A parabolic quantum dot with Dresselhaus coupling

An electron in the continuum plane has H = ½π² + ½r² + (1/3)(σ_xπ_x − σ_yπ_y), with π = p, Pauli matrices σ and ħ = m = e = 1. Enclose E, the lowest level with J = L_z − σ_z/2 = −3/2.

Bounds, including intermediate ones, are rounded outwards (lower ones down, upper ones up). Relative gaps and percentages come from the printed numbers.

With n₊ and n₋ circular quanta, L_z = n₊ − n₋ and the energy is 1 + n₊ + n₋. The coupling raises n₊ while turning ↓ to ↑, with the squared element (1/9)(n₊ + 1), and raises n₋ while turning ↑ to ↓, with (1/9)(n₋ + 1). The sector is a chain with energies aᵢ and bonds bᵢ from i to i + 1:
i | n₊, n₋, spin | aᵢ | bᵢ²
0 | 0, 1, ↑ | 2 | 2/9
1 | 0, 2, ↓ | 3 | 1/9
2 | 1, 2, ↑ | 4 | 1/3
3 | 1, 3, ↓ | 5 | 2/9
4 | 2, 3, ↑ | 6 | 4/9
5 | 2, 4, ↓ | 7 | 1/3
6 | 3, 4, ↑ | 8 | 5/9
7 | 3, 5, ↓ | 9 | 4/9

Read as a gauge field, the coupling costs 1/9, and the diamagnetic inequality gives H ≥ 1 − 1/9 = 8/9.

Cutting the chain gives upper bounds. For lower bounds, Cauchy–Schwarz trades each bond b of the tail for shifts −w and −b²/w of its two sites. If the tail then stays above ε, there are at most as many levels below ε as negative pivots dᵢ = aᵢ − ε − bᵢ²/dᵢ₊₁.

Keep 3 sites, with w alternating between 0.11 and 0.056 from b₂ on. Site 3 becomes 5 − 0.056 − (1/3)/0.11 ≥ 1.91369, and site 4 becomes 6 − 0.11 − (2/9)/0.056 ≥ 1.92174. Every two sites these rise by 0.99 and 0.016. At ε = 1.80530:
  d₂ = 2.1947 − 0.11 ≈ 2.0847
  d₁ = 1.1947 − (1/9)/2.0847 ≈ 1.1414016
  d₀ = 0.1947 − (2/9)/1.1414016 ≈ 0.0000076
With no negative pivots, E ≥ 1.80530. The plain cut at ε = 1.80570 has
  d₂ = 2.1943
  d₁ = 1.1943 − (1/9)/2.1943 ≈ 1.1436638
  d₀ = 0.1943 − (2/9)/1.1436638 ≈ −0.0000073
With one negative pivot, E ≤ 1.80570.

Keep 6 sites, with w alternating between 0.056 and 0.078 from b₅ on. Site 6 becomes 8 − 0.078 − (1/3)/0.056 ≥ 1.9696190476, and site 7 becomes 9 − 0.056 − (5/9)/0.078 ≥ 1.8214928774. Every two sites these rise by 0.016 and 0.58. At ε = 1.8053207789:
  d₅ = 5.1946792211 − 0.056 ≈ 5.13867922
  d₄ = 4.1946792211 − (4/9)/5.13867922 ≈ 4.1081892058
  d₃ = 3.1946792211 − (2/9)/4.1081892058 ≈ 3.14058672168
  d₂ = 2.1946792211 − (1/3)/3.14058672168 ≈ 2.088541940753
  d₁ = 1.1946792211 − (1/9)/2.088541940753 ≈ 1.1414788955796
  d₀ = 0.1946792211 − (2/9)/1.1414788955796 ≈ 0.000000000062
With no negative pivots, E ≥ 1.8053207789. The plain cut at ε = 1.8053207805 has
  d₅ = 5.1946792195
  d₄ = 4.1946792195 − (4/9)/5.19468 ≈ 4.1091216
  d₃ = 3.1946792195 − (2/9)/4.1091216 ≈ 3.140598994
  d₂ = 2.1946792195 − (1/3)/3.140598994 ≈ 2.0885423539
  d₁ = 1.1946792195 − (1/9)/2.0885423539 ≈ 1.141478904503
  d₀ = 0.1946792195 − (2/9)/1.141478904503 ≈ −0.000000000016
With one negative pivot, E ≤ 1.8053207805.

In exact arithmetic, with gaps relative to the oscillator energy 1:
sites | first w | lower | upper | relative gap | seconds
1 | 0.2 | 1.79 | 2.01 | 0.22 | 0.03
2 | 0.056 | 1.8049 | 1.8129 | 0.0080 | 0.04
3 | 0.11 | 1.80530 | 1.80570 | 4.0e-4 | 0.03
4 | 0.056 | 1.8053205 | 1.8053275 | 7.0e-6 | 0.04
5 | 0.087 | 1.80532077 | 1.80532092 | 1.5e-7 | 0.04
6 | 0.056 | 1.8053207789 | 1.8053207805 | 1.6e-9 | 0.05

The eigenstate's weights on sites 0 to 5 are about 0.8510, 0.1451, 0.0037, 1.2e-4, 1.6e-6 and 2.8e-8 (uncertified). They give ⟨σ_z⟩ ≈ 0.709. Second-order perturbation theory from site 0 gives 2 − (2/9)/1 ≈ 1.7778, which is below the best lower bound by 2.8% of 1.

The lowest level at six values of J:
J | without the coupling | lower | upper
3/2 | 2 | 1.80532 | 1.80533
1/2 | 1 | 0.89428 | 0.89429
−1/2 | 1 | 0.89428 | 0.89429
−3/2 | 2 | 1.80532 | 1.80533
−5/2 | 3 | 2.72699 | 2.72700
−7/2 | 4 | 3.65619 | 3.65620